Enclosing the natural occupation numbers of dibenzofuran

Dibenzofuran, C₁₂H₈O, has the SMILES c1ccc2c(c1)oc1ccccc12, whose order numbers its heavy atoms. It is held planar, with these (y, z) in Å and their images under y → −y: C1 (−3.40, 0.41), C2 (−3.06, −0.96), C3 (−1.73, −1.36), C4 (−0.73, −0.39), C5 (−1.10, 0.97), C6 (−2.42, 1.40), O7 (0, 1.80). Hydrogens lie on the outer bisectors, with C–H = 1.09 Å. Ĥ is the Coulomb Hamiltonian of 14 π electrons (74 more are frozen) in 10 orbitals: π₁² π₂² π₃² π₄² π₅² π₆² π₇² of Hartree–Fock (RHF) in 6-31G, and the lowest 3 of the 6 virtual π combinations closest to the STO-3G space. Its rounded integrals define a finite-basis problem, not the continuum one. Energies are in mEh, with totals counted from E(RHF) = −533.747 Eh. The Fock levels are π₁ −643 (52% on O7), π₂ −501 (11% each on C6 and C9), π₃ −499 (24% on O7), π₄ −390 (17% each on C1 and C10), π₅ −353 (14% each on C12 and C3), π₆ −315, π₇ −298 (17% each on C1 and C10), π₈ 170 (16% each on C1 and C10), π₉ 217 (15% each on C11 and C2) and π₁₀ 239 (15% each on C5 and C8). Percentages are uncertified weights of orbitals on atoms and, below, of vectors in excitations i → a of the RHF determinant (only the largest are listed).

ψ is the lowest of 2510 ¹A₁ states (in C₂v), and n₁ ≥ … ≥ n₁₀ are the eigenvalues of its spin-summed one-electron density matrix. Given sharp floors L under its energy and β under the next level, bound them from the energies E and occupations of trial states φ: configuration interaction truncated by excitation rank. Bounds are rounded outwards. Widths are taken from the printed bounds; other table entries, intermediate steps and diagnostics use unrounded values.

As an exception, sums of occupations come from their rounded bounds. The margin (±) from Weyl's inequality is rounded up.

The second ¹A₁ level (53% π₆ → π₈), rounded down, is β = 226. A verified Cholesky factorization of Ĥ − β plus a rank-one term proves that only ψ lies below it (this step needs the whole matrix, and is not timed below). A converged Temple bound gives L ≈ −51.38144. By Eckart, the angle between φ and ψ has sin²θ ≤ (E − L)/(β − L). Half of any orbital's occupation is a probability, sin²α, and no measurement separates two states by more than their angle, so α moves by at most θ. By min–max this holds for each n_k.

CISD lies 2.4597 above L, so θ ≤ arcsin √(2.4597/277.381) ≈ 0.09431. Its n₈ = 0.0414 has α = 0.1443, so ψ's lies between 2 sin²(0.1443 − θ) and 2 sin²(0.1443 + θ), in [0.004, 0.112]. Its n₇ = 1.9640 has α = 1.4362, so ψ's lies between 2 sin²(1.4362 − θ) and 2 sin²(1.4362 + θ), in [1.897, 1.997]. Weyl's inequality with the trace distance gives only n₈ = 0.0414 ± 0.189, which does not even prove it positive. The last column divides by the uncertified true n₈ = 0.0475.
φ | dimension | ms to find φ | E − L | θ ≤ | true θ (uncertified) | n₇ of φ | of ψ | n₈ of φ | of ψ | width/n₈
RHF | 1 | <0.1 | 51.4 | 0.445 | 0.26 | 2 | [1.629, 2] | 0 | [0, 0.371] | 7.8
CISD | 133 | 1 | 2.46 | 0.0944 | 0.044 | 1.9640 | [1.897, 1.997] | 0.0414 | [0.004, 0.112] | 2.3
CISDT | 600 | 23 | 1.71 | 0.0787 | 0.035 | 1.9628 | [1.908, 1.994] | 0.0429 | [0.009, 0.101] | 1.9
CISDTQ | 1518 | 380 | 0.0358 | 0.0114 | 0.0041 | 1.9587 | [1.952, 1.965] | 0.0473 | [0.040, 0.055] | 0.32
CISDTQ5 | 2256 | 2400 | 0.0116 | 0.00646 | 0.0022 | 1.9587 | [1.9549, 1.9623] | 0.0474 | [0.0435, 0.0515] | 0.17

With CISDTQ5's θ ≤ 0.00646:
occupation | φ's natural orbital | in φ | α | in ψ
n₁ | 93% π₁ | 1.9979 | 1.5385 | [1.9969, 1.9987]
n₂ | 91% π₃ | 1.9963 | 1.5280 | [1.9951, 1.9974]
n₃ | 99% π₂ | 1.9962 | 1.5273 | [1.9950, 1.9973]
n₄ | 94% π₄ | 1.9858 | 1.4864 | [1.9835, 1.9879]
n₅ | 85% π₇ | 1.9723 | 1.4528 | [1.9691, 1.9753]
n₆ | 86% π₅ | 1.9629 | 1.4342 | [1.9593, 1.9664]
n₇ | 95% π₆ | 1.9587 | 1.4265 | [1.9549, 1.9623]
n₈ | 100% π₉ | 0.0474 | 0.1546 | [0.0435, 0.0515]
n₉ | 99% π₁₀ | 0.0431 | 0.1473 | [0.0394, 0.0470]
n₁₀ | 99% π₈ | 0.0394 | 0.1408 | [0.0359, 0.0431]

The weak occupations, from n₈ on, add up to [0.118, 0.142], while 14 less the others gives [0.114, 0.147]. Between 0.02 and 1.98, a common rule for choosing active orbitals, lie n₅ to n₁₀, and provably no others. Lowering L by 0.1 would widen n₈ to [0.035, 0.061], by 1 to [0.017, 0.091] and by 10 to [0, 0.226].